Deep tunnelling of SiCl₃ in trichloro(fluoromethyl)silane

The SiCl₃ group of trichloro(fluoromethyl)silane (SMILES FC[Si](Cl)(Cl)Cl) turns about its Si–C bond. In cm⁻¹, on 2π-periodic functions,

H = −0.779 d²/dφ² + V, V = 883(1 − cos 3φ)/2 + (1 − cos 6φ)/2.

V was fitted to MP2/def2-TZVP energies along a relaxed scan, and F = 0.779 comes from the reduced moment of inertia; the rounded numbers define H.

The ground state, of energy E₀, has period 2π/3. The lowest level whose state gains a phase exp(2πi/3) over that angle lies higher by δ. Bound δ without subtracting two energies. All claims are about this model, not about experiment.

Bounds on E₀, δ and the integrals M and R are rounded outwards (lower ones down, upper ones up), but the tabulated q± and ψ± to the nearest. Ratios, percentages and bounds on δ come from the printed numbers.

Put θ = 3φ, let ψ be the ground state, and write M = ∫ψ² dθ and R = ∫ψ⁻² dθ over one period. Write the other state as fψ, with f(θ + 2π) = exp(2πi/3)f(θ). Then δ = min 7.011∫ψ²|f′|²/∫ψ²|f|². Over any period f changes by √3|f|, so by Cauchy–Schwarz 3|f|² ≤ R∫ψ²|f′|², and δ ≥ 21.033/(MR). Since 4·1 < 883, V rises all the way from θ = 0 to π, and ψ falls. Now try f = 1 + (exp(2πi/3) − 1)t, with t(θ) = R⁻¹∫₀^θ ψ⁻². It has |f|² = 1 − 3t(1 − t), and ψ²t ≤ θ/R up to π, so ∫ψ²|f|² ≥ M − 3π²/R and δ ≤ 21.033/(MR − 3π²).

A rough E₀ is enough. With c = cos θ, exp(5.5c) has local energy 230.4172 − 402.9395c + 211.0828c² ≥ 38.12, which is Barta's lower bound. The state cos^22(θ/2) has ⟨c⟩ = 22/23 and energy 7.011·22²/172 + 883/46 + 45/(23·24) ≈ 19.729 + 19.196 + 0.082. So 38.12 ≤ E₀ ≤ 39.01.

Start at the barrier top with ψ = 1, ψ′ = 0, and follow ψ″ = qψ, q = (V − E₀)/7.011, into the well. By Sturm's comparison a larger q makes ψ larger. On 8 steps of 22.5°, use q₊ = (max V − 38.12)/7.011 or q₋ = (min V − 39.01)/7.011, with values of ψ± at each step's end:

θ | V | q₋ | q₊ | ψ₋ | ψ₊
180° to 157.5° | 883.0 to 849.5 | 115.6 | 120.5 | 34.1 | 37.3
157.5° to 135° | 849.5 to 754.2 | 102.0 | 115.7 | 1860 | 2570
135° to 112.5° | 754.2 to 611.3 | 81.63 | 102.1 | 68400 | 141000
112.5° to 90° | 611.3 to 442.5 | 57.55 | 81.76 | 1470000 | 5180000
90° to 67.5° | 442.5 to 273.4 | 33.43 | 57.68 | 1.65×10⁷ | 1.12×10⁸
67.5° to 45° | 273.4 to 129.8 | 12.95 | 33.56 | 8.71×10⁷ | 1.26×10⁹
45° to 22.5° | 129.8 to 33.8 | −0.7497 | 13.08 | 2.06×10⁸ | 6.69×10⁹
22.5° to 0° | 33.8 to 0.0 | −5.564 | −0.6228 | held | 1.60×10¹⁰

The first entries are cosh(10.75π/8) and cosh(10.98π/8). ψ₋ is held constant from the step on which it would turn down, since the true ψ keeps rising. Integrating exactly, M ≤ 2∫ψ₊² ≤ 1.20×10²⁰ and R ≤ 2∫ψ₋⁻² ≤ 0.1861, which already proves δ ≥ 9.41×10⁻¹⁹ cm⁻¹. The table refines the steps, and its starred rows use 38.9802 ≤ E₀ ≤ 38.9809, from 17 plane waves and a Schur complement.

steps | M | R | δ | upper/lower | time
8 | [5.35×10¹⁶, 1.20×10²⁰] | [0.1821, 0.1861] | [9.41×10⁻¹⁹, 2.16×10⁻¹⁵] | 2300 | 1 ms
20 | [6.41×10¹⁷, 1.42×10¹⁹] | [0.18220, 0.18294] | [8.09×10⁻¹⁸, 1.81×10⁻¹⁶] | 22 | 1 ms
100 | [2.21×10¹⁸, 4.30×10¹⁸] | [0.18226, 0.18243] | [2.68×10⁻¹⁷, 5.23×10⁻¹⁷] | 1.95 | 10 ms
500 | [2.82×10¹⁸, 3.38×10¹⁸] | [0.18228, 0.18240] | [3.41×10⁻¹⁷, 4.10×10⁻¹⁷] | 1.20 | 30 ms
2500 | [2.96×10¹⁸, 3.22×10¹⁸] | [0.182286, 0.182386] | [3.58×10⁻¹⁷, 3.90×10⁻¹⁷] | 1.089 | 200 ms
2500* | [2.966×10¹⁸, 3.040×10¹⁸] | [0.1823795, 0.1823824] | [3.793×10⁻¹⁷, 3.889×10⁻¹⁷] | 1.025 | 200 ms
20000* | [2.9978×10¹⁸, 3.0071×10¹⁸] | [0.18238069, 0.18238112] | [3.835×10⁻¹⁷, 3.847×10⁻¹⁷] | 1.0031 | 1.4 s

At 2500 steps the rough E₀ accounts for 71% of ln(upper/lower). In the end E₀ is known to 0.0007 cm⁻¹ and δ to 1.2×10⁻¹⁹, or 0.31% of itself; subtraction would need both levels to 21 digits (uncertified, it gives 3.8410×10⁻¹⁷). Half a tunnelling period of the SiCl₃ group in trichloro(fluoromethyl)silane is about 430000 s. Mathieu's deep-well formula 42.066·√(2/π)·s^(3/4)·exp(−4√s), with s = 883/7.011 ≈ 125.945 and the term 1(1 − cos 6φ)/2 ignored, gives 4.03×10⁻¹⁷, or 1.05 times the lower bound.

Gaps and ratios use the printed bounds unless stated. Intermediate decimals and uncertified values are each rounded from full precision. The final bounds are the row with 20000 steps, and the worked staircase is the first row.